A Delsarte–Yudin test of an eigenspace embedding of the affine polar graph VO⁻(6, 2) as a ground state of 1/(r² + 1) on S²⁶

N = 64 classical particles lie on the unit sphere in ℝ²⁷, and r is the chord between two. The energy E sums 1/(r² + 1) over all 2016 pairs, and E₀ is its minimum. The candidate is the vertices of the affine polar graph VO⁻(6, 2), which is distance-regular with intersection array {27, 16; 1, 12}, projected on the eigenspace −5 of its adjacency matrix and normalized.

Bounds are rounded outwards (lower ones down, upper ones up). Unlike other decimals, differences from a bound (also as percentages) use its printed value, and shares of the slack are rounded so that they add up.

A vertex has 27, 36 others at graph distances 1, 2. The eigenvalue equation for the inner products t_i at distance i reads 27t₁ = −5, 1 + 10t₁ + 16t₂ = −5t₁, so they are −5/27, 1/9. Their squares sum to 64/27 over all vertices, which confirms the dimension 64/(64/27) = 27.

With t = x·y = 1 − r²/2, a pair has f(t) = 1/(3 − 2t). The zonal polynomials of S²⁶ are P₁ = t, P₂ = (27t² − 1)/26, P₃ = (29t³ − 3t)/26, P₄ = (899t⁴ − 174t² + 3)/728, … Decimals are calculated from unrounded values, and then rounded.
t | partners n | f | P₂ | P₃ | P₄
−5/27 | 27 | 27/91 | −1/351 | 3655/255879 | −0.0026234
1/9 | 36 | 9/25 | −1/39 | −107/9477 | 811/597051
So E/N = ½ Σ n f = 47709/4550. The candidate's structure factors S_k = 1 + Σ n P_k are S₁ = 0, S₂ = 0, S₃ = 9280/9477, S₄ = 0.97807, so it's a 2-design. Any configuration's S_k are sums of squares, and for h = Σ c_k P_k,
2E/N = 64c₀ − h(1) + Σ n (f − h) + Σ_(k≥1) c_k S_k.
A bound needs h ≤ f and c₁, c₂, … ≥ 0.

Interpolating f at its own −5/27, −5/27, 1/9, 1/9 gives Newton coefficients 27/91, 1458/8281, 26244/207025, 0.09127246, and h = 0.3388791 + 0.2318325 P₁ + (57672/398125) P₂ + 0.08183048 P₃. It proves E₀/N ≥ 10.4454, and misses the candidate by (c₃S₃)/2 ≈ 0.0401.

In an ideal 3-design, the 63 partners would have Σt = −1, Σt² = 37/27, Σt³ = −1. Gauss quadrature puts them at the roots of 486t² + 351t − 5, that is at −0.7362, 0.014, with weights 2.51, 60.49. Let h touch f nearby. The divided differences of f at −2/3, −2/3, 0, 0 are
order 0: 3/13, 3/13, 1/3, 1/3
order 1: 18/169, 2/13, 2/9
order 2: 12/169, 4/39
order 3: 8/169
Newton's products expand as
t + 2/3 = 2/3 + P₁
(t + 2/3)² = 13/27 + (4/3) P₁ + (26/27) P₂
(t + 2/3)²t = 4/81 + (143/261) P₁ + (104/81) P₂ + (26/29) P₃
So h = 4631/13689 + (10018/44109) P₁ + (136/1053) P₂ + (16/377) P₃. The slack f − h = (8/169)(t + 2/3)²t²/(3/2 − t) is nonnegative on [−1, 1). Hence E₀/N ≥ (64c₀ − h(1))/2 = (64 × 4631/13689 − 1121/1521)/2, and
10.4571 ≤ E₀/N ≤ 10.4855.

These bounds differ by 0.0284, which is 14% of the 0.196 saved over random positions. Of the slack, 10.6% comes from t = −5/27, 16.2% from t = 1/9 and 73.2% from S₃. The candidate is not a ground state: numerical descent reaches a verified E/N ≤ 10.4609, which is below the candidate's E/N by 0.0246, or 87% of the gap. So 10.4571 ≤ E₀/N ≤ 10.4609.

Lower degrees give 10.390 (degree 1, contacts at −0.016) and 10.449 (degree 2, contacts at −1, 0.006).